A lower bound worked in full for H₂SiNH₂, (3e, 3o)

The model geometry is Cs, with these bond lengths in Å: Si–N 1.74; N–H1, N–H2 1.01; Si–H3, Si–H4 1.50. Angles: H1–N–Si 121°, H3–Si–N 107°. Dihedrals: H1–N–Si–H3 47°, H2–N–Si–H3 −165°. H is the Coulomb Hamiltonian of 3 electrons in the 3 natural orbitals of a ²A′ CASSCF/cc-pVDZ solution, with 11 inner orbitals (8 a′, 3 a″) kept full.

Orbitals (Cs labels; main atomic weights):
1 (a′): σ(Si–N); N 2p 62%, Si 3p 19%
2 (a′): on Si; Si 3p 63%, Si 3s 19%
3 (a′): σ*(Si–N); Si 3p 37%, N 2s 11%, non-valence 35%

With E_pq = Σ_σ a†_pσ a_qσ, and leaving out the constant energy of the nuclei and inner orbitals, H = Σ h_pq E_pq + ½ Σ (pq|rs)(E_pq E_rs − δ_qr E_ps). The integrals below, rounded to whole millihartrees (mEh), define this finite model, whose lower bounds say nothing about the continuum. Those not related to them by permutation symmetry are zero.
h₁₁ = −1536, h₂₂ = −888, h₃₃ = −597, h₁₂ = −50, h₁₃ = −109, h₂₃ = −121
(11|11) = 633, (22|22) = 406, (33|33) = 594, (11|22) = 308, (11|33) = 594, (22|33) = 328
(12|12) = 35, (13|13) = 143, (23|23) = 38
(11|12) = 72, (11|13) = 129, (11|23) = 91, (12|13) = 57, (12|22) = −29, (12|23) = 20, (12|33) = 61, (13|22) = −10, (13|23) = 38, (13|33) = 133, (22|23) = −14, (23|33) = 83

Enclose its lowest doublet energy E by a trial state and a certificate short enough to check.

Energy bounds are rounded outwards (lower ones down, upper ones up), and floors on eigenvalues and the certificate's constant are rounded down. Gaps come from the printed energies.

The determinant Φ with occupations |210⟩ has E₀ = 2h₁₁ + h₂₂ + (11|11) + 2(11|22) − (12|12) = −2746. These orthogonal functions have its spin:
E₃₁²Φ/2, with coupling to Φ (13|13) = 143, lies −2h₁₁ + 2h₃₃ − (11|11) + (33|33) − 2(11|22) + 2(22|33) + (12|12) − (23|23) = 1876 above it
E₂₁E₃₁Φ, with coupling to Φ (12|13) = 57, lies −2h₁₁ + h₂₂ + h₃₃ − (11|11) + (22|22) − 2(11|22) + 2(22|33) + (12|12) − (23|23) = 1397 above it
E₃₁E₃₂Φ, with coupling to Φ (13|23) = 38
E₂₁E₃₂Φ, with squared norm 2 and coupling to Φ −h₁₃ − (11|13) + 2(12|23) − (13|22) = 30
On Φ and these, H − E₀ has the lower triangle [0; 143, 1876; 57, −52, 1397; 38, −34, −20, 1655; 30, −34, 74, 110, 1799]. The coefficients 1, −0.08, −0.04, −0.02, −0.01 give E ≤ −2746 − 14.9013/1.0086 ≤ −2760.77. Full CI, which is numerically exact, gives E ≤ −2761.053, so the correlation energy E₀ − E is 15.053 mEh.

On 3 electrons, H is a sum over pairs of K = (h + h′)/2 + v, where h and h′ act on the pair's two electrons and v is their repulsion. A doublet has on average 1.5 singlet and 1.5 triplet pairs. Each costs at least K's lowest eigenvalue for its spin (the D condition). The normalized pair 11 has 2×(−1536)/2 + 633 = −903.0, and 12 has (−1536 − 888)/2 + 308 ± 35. Here are K's blocks, as rounded lower triangles, each with a floor on its eigenvalues that was proved by exact elimination.
Singlet 11, 12, 13, 22, 23, 33: [−903.0; 66.5, −869.0; 105.4, 87.5, −329.5; 35.0, −76.4, 28.3, −482.0; 80.6, −44.5, 74.0, −105.4, −376.5; 143.0, 53.7, 111.0, 38.0, 31.8, −3.0] ≥ −989.6
Triplet 12, 13, 23: [−939.0; −26.5, −615.5; 84.5, −2.0, −452.5] ≥ −955.3
So E ≥ −1.5×989.6 − 1.5×955.3 ≥ −2917.4, a gap of 1039% of the correlation energy.

Holes give the Q condition. The full shell has the Fock elements F₁₁ = −1536 + 633 + 2×308 − 35 + 2×594 − 143 = 723, F₂₂ = −888 + 406 + 2×308 − 35 + 2×328 − 38 = 717, F₃₃ = −597 + 594 + 2×594 − 143 + 2×328 − 38 = 1660, F₁₂ = 77, F₁₃ = 113 and F₂₃ = 73, and the energy tr(h + F) = 79. Its 3 holes have −F for h and the same repulsion, and form 1.5 singlet and 1.5 triplet pairs.
Singlet 11, 12, 13, 22, 23, 33: [−90.0; 47.4, −377.0; 102.5, 111.5, −454.5; 35.0, −95.5, 28.3, −311.0; 80.6, −46.5, 60.5, −71.4, −822.5; 143.0, 53.7, 108.2, 38.0, 65.8, −1066.0] ≥ −1113.1
Triplet 12, 13, 23: [−447.0; −2.5, −740.5; 86.5, −15.5, −898.5] ≥ −915.8
So E ≥ 79 − 1.5×1113.1 − 1.5×915.8 ≥ −2964.4, a gap of 1351%.

Subtracting squares first does better. Let γ_pq = ⟨E_pq⟩ and Γ_pq,rs = Σ_στ ⟨a†_pσ a†_qτ a_sτ a_rσ⟩ = Γ_qp,sr = Γ_rs,pq in a real state, so that ⟨H⟩ = Σ h_pq γ_pq + ½ Σ (pr|qs) Γ_pq,rs. ‖B‖² is ⟨B†B⟩ summed over any spin components, P†_pq = a†_p↑a†_q↓ + a†_q↑a†_p↓ (one term if p = q), and σ_pq = a†_p σ a_q with Pauli's matrices.
s₁ = ‖P†₁₁ + 0.31P†₁₂ + 0.09P†₃₃ + 0.06P†₂₃‖² = 1.2075 − 1.0961γ₁₁ − 0.0997γ₂₂ − 0.0117γ₃₃ − 0.62γ₁₂ − 0.0372γ₁₃ − 0.0108γ₂₃ + 0.5Γ₁₁,₁₁ + 0.0961Γ₁₂,₁₂ + 0.0961Γ₁₂,₂₁ + 0.0036Γ₂₃,₂₃ + 0.0036Γ₂₃,₃₂ + 0.00405Γ₃₃,₃₃ + 0.62Γ₁₁,₁₂ + 0.12Γ₁₁,₂₃ + 0.09Γ₁₁,₃₃ + 0.0372Γ₁₂,₂₃ + 0.0372Γ₁₂,₃₂ + 0.0558Γ₁₂,₃₃ + 0.0108Γ₂₃,₃₃
s₂ = ‖P†₁₃ + 0.83P†₁₂ + 0.04P†₂₃‖² = 3.381 − 1.6889γ₁₁ − 0.6905γ₂₂ − 1.0016γ₃₃ − 0.08γ₁₂ − 0.0664γ₁₃ − 1.66γ₂₃ + 0.6889Γ₁₂,₁₂ + 0.6889Γ₁₂,₂₁ + Γ₁₃,₁₃ + Γ₁₃,₃₁ + 0.0016Γ₂₃,₂₃ + 0.0016Γ₂₃,₃₂ + 1.66Γ₁₂,₁₃ + 0.0664Γ₁₂,₂₃ + 1.66Γ₁₂,₃₁ + 0.0664Γ₁₂,₃₂ + 0.08Γ₁₃,₂₃ + 0.08Γ₁₃,₃₂
s₃ = ‖P†₁₁ + 0.32P†₁₃ + 0.08P†₃₃ + 0.03P†₂₃‖² = 1.213 − 1.1024γ₁₁ − 0.0009γ₂₂ − 0.1097γ₃₃ − 0.0192γ₁₂ − 0.6912γ₁₃ − 0.0048γ₂₃ + 0.5Γ₁₁,₁₁ + 0.1024Γ₁₃,₁₃ + 0.1024Γ₁₃,₃₁ + 0.0009Γ₂₃,₂₃ + 0.0009Γ₂₃,₃₂ + 0.0032Γ₃₃,₃₃ + 0.64Γ₁₁,₁₃ + 0.06Γ₁₁,₂₃ + 0.08Γ₁₁,₃₃ + 0.0192Γ₁₃,₂₃ + 0.0192Γ₁₃,₃₂ + 0.0512Γ₁₃,₃₃ + 0.0048Γ₂₃,₃₃
s₄ = ‖σ₁₁ + 0.38σ₁₂‖² = 3γ₁₁ + 0.4332γ₂₂ + 2.28γ₁₂ − 3Γ₁₁,₁₁ − 0.2888Γ₁₂,₁₂ − 0.1444Γ₁₂,₂₁ − 2.28Γ₁₁,₁₂
s₅ = ‖P†₂₂ + 0.59P†₁₁ + 0.05P†₃₃‖² = 1.3506 − 0.3481γ₁₁ − γ₂₂ − 0.0025γ₃₃ + 0.17405Γ₁₁,₁₁ + 0.5Γ₂₂,₂₂ + 0.00125Γ₃₃,₃₃ + 0.59Γ₁₁,₂₂ + 0.0295Γ₁₁,₃₃ + 0.05Γ₂₂,₃₃

In ⟨H⟩ − 610.3s₁ − 62.8s₂ − 449s₃ − 81s₄ − 56.2s₅, these coefficients change:
constant: −1.2075×610.3 − 3.381×62.8 − 1.213×449 − 1.3506×56.2 ≥ −1569.81
γ₁₁: −1536 + 1.0961×610.3 + 1.6889×62.8 + 1.1024×449 − 3×81 + 0.3481×56.2 ≈ −489.45
γ₂₂: −888 + 0.0997×610.3 + 0.6905×62.8 + 0.0009×449 − 0.4332×81 + 56.2 ≈ −762.27
γ₃₃: −597 + 0.0117×610.3 + 1.0016×62.8 + 0.1097×449 + 0.0025×56.2 ≈ −477.56
γ₁₂: −100 + 0.62×610.3 + 0.08×62.8 + 0.0192×449 − 2.28×81 ≈ 107.35
γ₁₃: −218 + 0.0372×610.3 + 0.0664×62.8 + 0.6912×449 ≈ 119.22
γ₂₃: −242 + 0.0108×610.3 + 1.66×62.8 + 0.0048×449 ≈ −129.01
Γ₁₁,₁₁: 316.5 − 0.5×610.3 − 0.5×449 + 3×81 − 0.17405×56.2 ≈ 20.07
Γ₁₂,₁₂: 308 − 0.0961×610.3 − 0.6889×62.8 + 0.2888×81 ≈ 229.48
Γ₁₂,₂₁: 35 − 0.0961×610.3 − 0.6889×62.8 + 0.1444×81 ≈ −55.22
Γ₁₃,₁₃: 594 − 62.8 − 0.1024×449 ≈ 485.22
Γ₁₃,₃₁: 143 − 62.8 − 0.1024×449 ≈ 34.22
Γ₂₂,₂₂: 203 − 0.5×56.2 = 174.9
Γ₂₃,₂₃: 328 − 0.0036×610.3 − 0.0016×62.8 − 0.0009×449 ≈ 325.3
Γ₂₃,₃₂: 38 − 0.0036×610.3 − 0.0016×62.8 − 0.0009×449 ≈ 35.3
Γ₃₃,₃₃: 297 − 0.00405×610.3 − 0.0032×449 − 0.00125×56.2 ≈ 293.02
Γ₁₁,₁₂: 144 − 0.62×610.3 + 2.28×81 ≈ −49.71
Γ₁₁,₁₃: 258 − 0.64×449 = −29.36
Γ₁₁,₂₂: 35 − 0.59×56.2 ≈ 1.84
Γ₁₁,₂₃: 114 − 0.12×610.3 − 0.06×449 ≈ 13.82
Γ₁₁,₃₃: 143 − 0.09×610.3 − 0.08×449 − 0.0295×56.2 ≈ 50.5
Γ₁₂,₁₃: 182 − 1.66×62.8 ≈ 77.75
Γ₁₂,₂₃: 40 − 0.0372×610.3 − 0.0664×62.8 ≈ 13.13
Γ₁₂,₃₁: 114 − 1.66×62.8 ≈ 9.75
Γ₁₂,₃₂: −20 − 0.0372×610.3 − 0.0664×62.8 ≈ −46.87
Γ₁₂,₃₃: 76 − 0.0558×610.3 ≈ 41.95
Γ₁₃,₂₃: 122 − 0.08×62.8 − 0.0192×449 ≈ 108.36
Γ₁₃,₃₂: 76 − 0.08×62.8 − 0.0192×449 ≈ 62.36
Γ₁₃,₃₃: 266 − 0.0512×449 ≈ 243.01
Γ₂₂,₃₃: 38 − 0.05×56.2 = 35.19
Γ₂₃,₃₃: 166 − 0.0108×610.3 − 0.0048×449 ≈ 157.25
Sharing each, unrounded, among its equal moments gives new integrals, and a new K.
Singlet 11, 12, 13, 22, 23, 33: [−449.31; 2.81, −451.60; 21.39, 11.50, 35.94; 1.84, −3.06, 28.28, −412.47; 9.78, 12.93, 112.19, −65.41, −259.32; 50.50, 29.66, 213.99, 35.19, 65.58, 108.48] ≥ −453.94
Triplet 12, 13, 23: [−341.16; 1.75, −32.50; 0.19, 49.84, −329.92] ≥ −341.18
So E ≥ −1569.81 − 1.5×453.94 − 1.5×341.18 = −2762.49, a gap of 9.5%, and with the short trial state −2762.49 ≤ E ≤ −2760.77.

What each square buys, with the weights optimized afresh each time:
square | E ≥ with those up to it | E ≥ with all but it
s₁ | −2883.7 | −2870.1
s₂ | −2823.0 | −2794.5
s₃ | −2791.0 | −2821.7
s₄ | −2775.9 | −2790.8
s₅ | −2762.4 | −2775.9

A semidefinite program over all squares of aa, a†a† and a†a (DQG) certifies −2761.092 (a gap of 0.26%, in 0.02 s). Adding T1 and T2′, the sums of two squares of cubic operators whose three-electron terms cancel, gives −2761.054 (exact but for rounding).